Where Temple's bound loses for ¹A₁g and ³Eu in two electrons on four charges 1/3 (square, R = 5 bohr)

Two electrons move in the continuum around fixed point charges: X(1), X(2), X(3) and X(4) go round a square of side R, where R = 5. In atomic units Ĥ = h₁ + h₂ + 1/r₁₂, with h = −∇²/2 − (1/3)/r_X(1) − (1/3)/r_X(2) − (1/3)/r_X(3) − (1/3)/r_X(4). Energies omit the Coulomb energy among the centres, 4·(1/9)/5 + 2·(1/9)/7.071 ≈ 0.120. The point group is D4h, with X(1) at (3.54, 0, 0), X(2) at (0, 3.54, 0), X(3) at (−3.54, 0, 0) and X(4) at (0, −3.54, 0). In each of the sectors ¹A₁g (totally symmetric) and ³Eu (transforming like x), the levels are E₀ ≤ E₁ ≤ …, with each multiplet counted once. How is a trial function's residual spread over kinetic energy, and what does weighting it gain?

Bounds are rounded outwards (lower ones and ρ down, upper ones up), and gaps and percentages come from the printed numbers. Gaps, w and w·m are rounded up, and shares of ‖r‖² down.

Certified lower bounds on the levels of h include −0.2711 (1a₁g), −0.1927 (1eu), −0.1154 (2a₁g), −0.0869 (2eu) and −0.0587 (3eu). Their sums bound the levels of Ĥ, as the repulsion is positive. Bazley's projection, 1/r₁₂ ≥ (Q r₁₂ Q)⁻¹ with Q spanned by the pairs of 39 orbitals, restores part of it:

sector | some low configurations without repulsion | Bazley's E₀ ≥ | Bazley's E₁ ≥
¹A₁g | (1a₁g)² −0.5422, 1a₁g 2a₁g −0.3865, (1eu)² −0.3854 | −0.3551 | −0.3141
³Eu | 1a₁g 1eu −0.4638, 1a₁g 2eu −0.3580, 1a₁g 3eu −0.3298 | −0.3224 | −0.3141

For a normalized ψ of K symmetrized correlated Gaussians, λ = ⟨Ĥ⟩ is an upper bound and r = (Ĥ − λ)ψ is the residual. If λ < ρ ≤ E₁, then (Ĥ − E₀)(Ĥ − ρ) ≥ 0, which gives Temple's E₀ ≥ λ − ‖r‖²/(ρ − λ). Even with half its kinetic energy, h is certified to stay above −0.34. So with T the electrons' kinetic energy and any s > 0, Ĥ + c ≥ (T + s)/2 for c = 0.68 + s/2. Dividing the product by Ĥ + c discounts the residual's short wavelengths, and gives the weighted bound E₀ ≥ λ − μ(ρ + c)/(ρ − λ) for a certified μ ≥ 2⟨r|(T + s)⁻¹|r⟩. Both norms are rounded up far enough to cover the rounding of λ.

Both norms come from m(t) = ⟨r|exp(−tT)|r⟩, in which kinetic energies above about 1/t are damped: ‖r‖² = m(0), and μ must be at least 2∫exp(−st)m(t)dt over t > 0. That integrand is convex, so trapezoids overestimate it, and any μ ≥ Σ w·m will do. The weight w is exp(−st) times the lengths of the intervals beside t, with 2/s for the unbounded one. Each sector's first table has m for several bases, and that sum for the largest, all rounded up. Its second compares some smaller bases' gaps with their error, estimated by the height δ of their λ above the best one.

¹A₁g has ρ = −0.315, s = 0.2 and c = 0.78:

t | m, K = 8 | m, K = 32 | m, K = 128 | w | w·m
0 | 0.00495 | 0.000665 | 0.000133 | 0.000100 | 1.33×10⁻⁸
0.0001 | not computed | not computed | 9.38×10⁻⁶ | 0.000500 | 4.69×10⁻⁹
0.0005 | not computed | not computed | 2.77×10⁻⁶ | 0.00190 | 5.27×10⁻⁹
0.002 | not computed | 9.27×10⁻⁵ | 9.70×10⁻⁷ | 0.00950 | 9.22×10⁻⁹
0.01 | 0.00222 | 3.85×10⁻⁵ | 3.34×10⁻⁷ | 0.0480 | 1.61×10⁻⁸
0.05 | 0.000810 | 1.16×10⁻⁵ | 1.22×10⁻⁷ | 0.189 | 2.31×10⁻⁸
0.2 | 0.000247 | 4.17×10⁻⁶ | 4.45×10⁻⁸ | 0.913 | 4.07×10⁻⁸
1 | 4.69×10⁻⁵ | 8.55×10⁻⁷ | 8.47×10⁻⁹ | 3.93 | 3.33×10⁻⁸
5 | 5.41×10⁻⁶ | 8.74×10⁻⁸ | 6.49×10⁻¹⁰ | 5.16 | 3.35×10⁻⁹

The sum is at most 1.50×10⁻⁷. With μ = 1.50×10⁻⁷ and λ = −0.35378894 the gap is 1.50×10⁻⁷·0.465/0.03878894 ≤ 0.00000180, against Temple's 0.000133/0.03878894 ≤ 0.00343. So E₀ ∈ [−0.35379074, −0.35378894].

K | λ | δ | ‖r‖² | μ | Temple gap/δ | weighted gap/δ
1 | −0.339 | 0.0148 | 0.0188 | 0.0301 | 53 | 39
2 | −0.3465 | 0.00729 | 0.0155 | 0.0174 | 67 | 35
4 | −0.3524 | 0.00139 | 0.00709 | 0.00283 | 136 | 25
8 | −0.35347 | 0.000319 | 0.00495 | 0.000750 | 403 | 28

³Eu has ρ = −0.315, s = 0.2 and c = 0.78:

t | m, K = 8 | m, K = 32 | m, K = 128 | w | w·m
0 | 0.00581 | 0.00146 | 0.000294 | 0.000500 | 1.47×10⁻⁷
0.0005 | not computed | not computed | 2.23×10⁻⁵ | 0.00200 | 4.46×10⁻⁸
0.002 | not computed | 0.000443 | 8.82×10⁻⁶ | 0.00950 | 8.38×10⁻⁸
0.01 | 0.00322 | 0.000164 | 2.71×10⁻⁶ | 0.0480 | 1.31×10⁻⁷
0.05 | 0.00152 | 5.80×10⁻⁵ | 9.35×10⁻⁷ | 0.189 | 1.77×10⁻⁷
0.2 | 0.000555 | 2.27×10⁻⁵ | 3.36×10⁻⁷ | 0.913 | 3.07×10⁻⁷
1 | 0.000161 | 4.97×10⁻⁶ | 6.73×10⁻⁸ | 3.93 | 2.65×10⁻⁷
5 | 1.98×10⁻⁵ | 4.35×10⁻⁷ | 5.79×10⁻⁹ | 5.16 | 2.99×10⁻⁸

The sum is at most 1.19×10⁻⁶. With μ = 1.19×10⁻⁶ and λ = −0.3216148 the gap is 1.19×10⁻⁶·0.465/0.0066148 ≤ 0.0000837, against Temple's 0.000294/0.0066148 ≤ 0.0445. So E₀ ∈ [−0.3216985, −0.3216148].

K | λ | δ | ‖r‖² | μ | Temple gap/δ | weighted gap/δ
2 | −0.3151 | 0.00651 | 0.0110 | 0.0109 | 16897 | 7786
4 | −0.3190 | 0.00261 | 0.00772 | 0.00473 | 739 | 211
16 | −0.32143 | 0.000185 | 0.00323 | 0.000403 | 2715 | 158

At most 2.72 m(t) of ‖r‖² can lie at kinetic energies T < 1/t, so the rest lies higher. That share is shown for the largest basis, using a lower bound on its ‖r‖². The table also gives the factors by which the error and the two norms fall as K grows, and the enclosure's width relative to the ionization energy (the ion's ground energy, from a separate trial function, less this level's upper bound: −0.271 + 0.353 = 0.082 for ¹A₁g, −0.271 + 0.321 = 0.050 for ³Eu).

sector | share of ‖r‖² | K | δ falls by | μ by | ‖r‖² by | width | seconds for the largest basis
¹A₁g | 1 − 2.72·9.38×10⁻⁶/0.000132 ≥ 80% at T > 10000 | 2 → 8 | 23 | 23 | 3.1 | 0.0022% | 85
³Eu | 1 − 2.72·2.23×10⁻⁵/0.000293 ≥ 79% at T > 2000 | 2 → 16 | 35 | 27 | 3.4 | 0.17% | 47